Zero-point isotope shift between ²⁴Mg¹⁴N⁺ and ²⁶Mg¹⁴N⁺

The ³Σ⁻ state of ²⁴Mg¹⁴N⁺, not rotating and with electron spin ignored, is modelled in cm⁻¹ on the whole line by

H = −6.88316 d²/dx² + V, V = 9250y² + 500y³ − 300y⁴ − 500y⁵, y = 1 − e⁻ˣ < 1.

Here x = 1.9(r − 2.035) for a bond length r in Å, and the reduced mass 8.8413 u gives the kinetic coefficient K = 6.88316. V was fitted to B3LYP/def2-TZVPP energies from 1.77 to 2.58 Å (rms error 2 cm⁻¹ about its unrounded minimum) and made to keep a single well outside that range; the rounded numbers define H.

For ²⁶Mg¹⁴N⁺ (reduced mass 9.09916 u) V is the same and K = 6.68809. With E(K) the lowest eigenvalue, bound Δ = E(6.88316) − E(6.68809), and the rms spread of r in ²⁴Mg¹⁴N⁺. All claims are about this model, not about experiment.

Bounds, including derived ones and any figure marked "at least", are rounded outwards (lower ones down, upper ones up). Percentages of Δ come from the printed bounds, and ⟨V⟩ is the printed upper bound less the kinetic energy.

Sturm's theorem gives V ≥ 8934(y + 0.000907)² − 0.22, a Morse curve, so at each K used below

E(K) ≥ 1.000907√(8934K) − K/4 − 0.22.

This is 246.26 for ²⁴Mg¹⁴N⁺ and 242.77 for ²⁶Mg¹⁴N⁺. The state exp(−px − be⁻ˣ) has kinetic energy Kp/2. For ²⁴Mg¹⁴N⁺, p = 36.14 and b = 36.6 give 124.37870 and ⟨V⟩ ≈ 126.15131, so E ≤ 250.53001, with energy variance 3.359. For ²⁶Mg¹⁴N⁺, p = 36.64 and b = 37.1 give 122.52581 and ⟨V⟩ ≈ 124.45389, so E ≤ 246.97970, with energy variance 3.176. From V ≥ 8900y², the next levels are at least 727 and 716.8. Temple's inequality subtracts 3.359/476.47 and 3.176/469.82, leaving the lower bounds 250.52294 and 246.97293.

Subtracting gives −0.8 ≤ Δ ≤ 7.8 with the Morse bound, which does not even fix the sign. But H is linear in K, so E(K) is concave, and the slope Δ/0.19507 lies between those of chords reaching a distance h further out on either side, to fictitious masses. Errors in E are then multiplied by 0.19507/h, while curvature costs more as h grows. With h = 3, the Morse formula gives E(9.88316) ≥ 294.72 and E(3.68809) ≥ 180.54, so

(294.72 − 250.53001)/3 ≤ Δ/0.19507 ≤ (246.9797 − 180.54)/3, or 2.8 ≤ Δ ≤ 4.4.

The table repeats this with three grades of bound on E, each also calculated at the fictitious masses. The last multiplies the trial state by a sextic in y (6 ms per mass), which gives [250.5279223, 250.5279225] and [246.9775944, 246.9775946] for the two real ones.

Δ from | Morse | Temple | Temple, 7 functions
subtraction | [−0.8, 7.8] | [3.543, 3.558] | [3.5503277, 3.5503281]
h = 3 | [2.8, 4.4] | [3.20, 4.12] | [3.20, 4.12]
h = 1 | [2.5, 4.5] | [3.40, 3.73] | [3.40, 3.73]
h = 0.3 | [0.6, 6.4] | [3.48, 3.63] | [3.48, 3.62]
h = 0.07 | [−9, 16] | [3.49, 3.61] | [3.515, 3.586]
h = 0.01 | [−80, 86] | [3.37, 3.73] | [3.523, 3.578]

With the Morse bound, chords at h = 3 narrow the width from 242% of Δ to 45%. With Temple's, subtraction (0.42% of Δ) beats the best chords (3.4%, at h = 0.07). With 7 functions, subtraction (1.1×10⁻⁵% of Δ) beats the best chords (1.5%, at h = 0.01). The table's best ends give 3.5503277 ≤ Δ ≤ 3.5503281 cm⁻¹. The harmonic rule √9250·(√6.88316 − √6.68809) = 3.60120 is too high by at least 0.050; less the Morse term 0.19507/4 it is 3.55243, too high by at least 0.0021.

The slope dE/dK is ⟨−d²/dx²⟩. Chords to K = 6.88316 ± 0.007, with 11 functions, put it between 18.0638 and 18.0733, so Heisenberg's inequality gives Var x ≥ 1/(4·18.0733). In the other direction, the sum rule Σₙ(Eₙ − E₀)|x₀ₙ|² = 6.88316 gives Var x ≤ 6.88316/(E₁ − E₀). From V ≥ 8900y², E₂ ≥ 1194, and Lehmann's method with 10 functions proves E₁ − E₀ ≥ 491.215. Dividing by the scale 1.9 Å⁻¹, the rms spread of r in ²⁴Mg¹⁴N⁺ lies in [6.190, 6.231] pm. A grid solution has 6.210 pm, with 1.3% of the sum rule beyond n = 1 (both uncertified). The harmonic value 6.1467 pm is too low by at least 0.043 pm.

Gaps and ratios use the printed bounds unless stated. Intermediate decimals and uncertified values are each rounded from full precision, but the Morse term is subtracted from the harmonic rule as printed.